58 particles with the Coulomb repulsion 1/r in a periodic 2D cell

58 identical classical particles lie in a periodic cell of area 58, which is a 60° rhombus. They and their images interact by v(r) = 1/r, in a uniform neutralizing background. Enclose e₀, the least value of the energy per particle e.

Bounds, including those on the frustration, are rounded outwards (lower ones down, upper ones up) after allowing for numerical error, which can move even a round value. Gaps come from the printed bounds.

The edges are 8.184, 8.184, and the wave exp(2πik·x) with indices (n₁ n₂) has k² = q/50.229, where q = n₁² + n₂² − n₁n₂. Take Ewald's split v = s + w with s = erfc(√π r)/r, and let a hat denote the Fourier transform. Then e = b + ½ Σ s(r) + ½ Σ m ŵ(k). The first sum is over a particle's partners and images, averaged over particles, and the second over k ≠ 0, with m = |Σ exp(2πik·x)|²/3364. The constant is b = [−ŝ(0) − w(0)]/2 = −2. Both sums are nonnegative, so e₀ ≥ −2.0001.

A Bravais lattice fits if its reciprocal basis has integer indices with determinant ±58. The best found are:
basis | q | first three r (partners) | ½ Σ s | ½ Σ m ŵ | e, at most
(8 6) (1 8) | 52, 57 | 1.017 (2), 1.065 (2), 1.155 (2) | 0.020983 | 0.020983 | −1.95803
(5 −3) (6 8) | 49, 52 | 0.988 (2), 1.017 (2), 1.346 (2) | 0.02472 | 0.02472 | −1.95056
(1 7) (9 5) | 43, 61 | 0.925 (2), 1.102 (2), 1.293 (2) | 0.02821 | 0.02821 | −1.9435
(7 5) (1 9) | 39, 73 | 0.881 (2), 1.206 (2), 1.23 (2) | 0.03463 | 0.03463 | −1.9307
The best of 304 numerical descents is lower by 0.00018. A particle's nearest partners average 0.1 at 0.93, 0.21 at 0.97–0.98, 5.17 at 1.02–1.13, 0.31 at 1.14–1.15, 0.1 at 1.23 and 0.1 at 1.25, and its verified energy gives e₀ ≤ −1.95821.

Following Delsarte and Yudin, move a function g(x) = Σ g_k cos(2πk·x)/58 from the first sum to the second. Both stay nonnegative if g lies below s summed over images and g_k ≥ −ŵ(k), and the bound rises by [g₀ − g(0)]/2. Linear programs find g, and Taylor bounds on boxes prove the inequality. Gaps are relative to the 0.0418 between b and the upper bound. Unused waves have g_k = 0, so their ½ Σ m ŵ is dropped, which is listed for the best trial on the same scale. The relaxed (dual) optimum can give an unused wave an impossible m ≤ −0.002, and the first with k² < 5.5 is named.
q up to | waves | lower bound | gap | dropped | violated | seconds
16 | 60 | −1.9966 | 92% | 50% | m(5 3) = −0.23 | 0.1
31 | 120 | −1.9846 | 63% | 49% | m(6 6) = −0.26 | 0.2
52 | 198 | −1.9808 | 54% | 44% | m(9 8) = −0.062 | 0.2
112 | 420 | −1.96069 | 5.9% | under 0.1% | m(12 9) = −0.17 | 0.7
163 | 594 | −1.96036 | 5.1% | under 0.1% | m(15 8) = −0.012 | 1.1
252 | 924 | −1.96034 | 5.1% | under 0.1% | m(16 16) = −0.020 | 1.3
So −1.96034 ≤ e₀ ≤ −1.95821.

Some waves of the best certificate, with m averaged over those related by symmetry (uncertified; 0 means zero within the solvers' tolerance):
indices | number | q | k | ŵ | ŵ + g_k | m, relaxed | m, trial
(1 1) | 6 | 1 | 0.141 | 5.13 | 5.18 | 0 | 2×10⁻⁷
(2 1) | 6 | 3 | 0.244 | 2.21 | 2.25 | 0 | 3×10⁻⁷
(2 2) | 6 | 4 | 0.282 | 1.70 | 1.73 | 0 | 3×10⁻⁶
(5 4) | 12 | 21 | 0.647 | 0.162 | 0.145 | 0 | 0.00013
(6 6) | 6 | 36 | 0.847 | 0.0400 | 0.0215 | 0 | 9×10⁻⁵
(7 4) | 12 | 37 | 0.858 | 0.0366 | 0.0177 | 0 | 0.0001
(7 5) | 12 | 39 | 0.881 | 0.0309 | 0.0133 | 0 | 0.0003
(7 6) | 12 | 43 | 0.925 | 0.0220 | 0.00704 | 0 | 0.0015
(8 4) | 6 | 48 | 0.978 | 0.0146 | 0.0019 | 0 | 0.0098
(7 7) | 6 | 49 | 0.988 | 0.0135 | 0.0020 | 0 | 1×10⁻⁵
(8 5) | 12 | 49 | 0.988 | 0.0135 | 0.0016 | 0 | 0.0089
(8 6) | 12 | 52 | 1.017 | 0.0106 | 0.00067 | 0 | 0.0063
(8 7) | 12 | 57 | 1.065 | 0.00712 | 0 | 0.39 | 0.41
(9 5) | 12 | 61 | 1.102 | 0.00521 | 0 | 0.073 | 0.0069
(9 6) | 12 | 63 | 1.120 | 0.00446 | 0.00011 | 0 | 0.0053
(8 8) | 6 | 64 | 1.129 | 0.00413 | 0 | 0.081 | 0.012
(9 7) | 12 | 67 | 1.155 | 0.00328 | 0.00034 | 0 | 0.013
(9 8) | 12 | 73 | 1.206 | 0.00208 | 0.00066 | 0 | 0.015
(10 5) | 6 | 75 | 1.222 | 0.00179 | 0.0015 | 0 | 0.0029
(10 6) | 12 | 76 | 1.230 | 0.00166 | 0.0016 | 0 | 0.0021
(10 7) | 12 | 79 | 1.254 | 0.00133 | 0.0016 | 0 | 0.0046
Over all waves, and from unrounded values, the trial's ½ Σ (ŵ + g_k) m is 57% of the gap, with 5% from (5 4), and its pairs' s − g is the rest.

The infinite triangular crystal has e = −1.960516. This cell provably frustrates it, by between 0.00017 and 0.0024 per particle.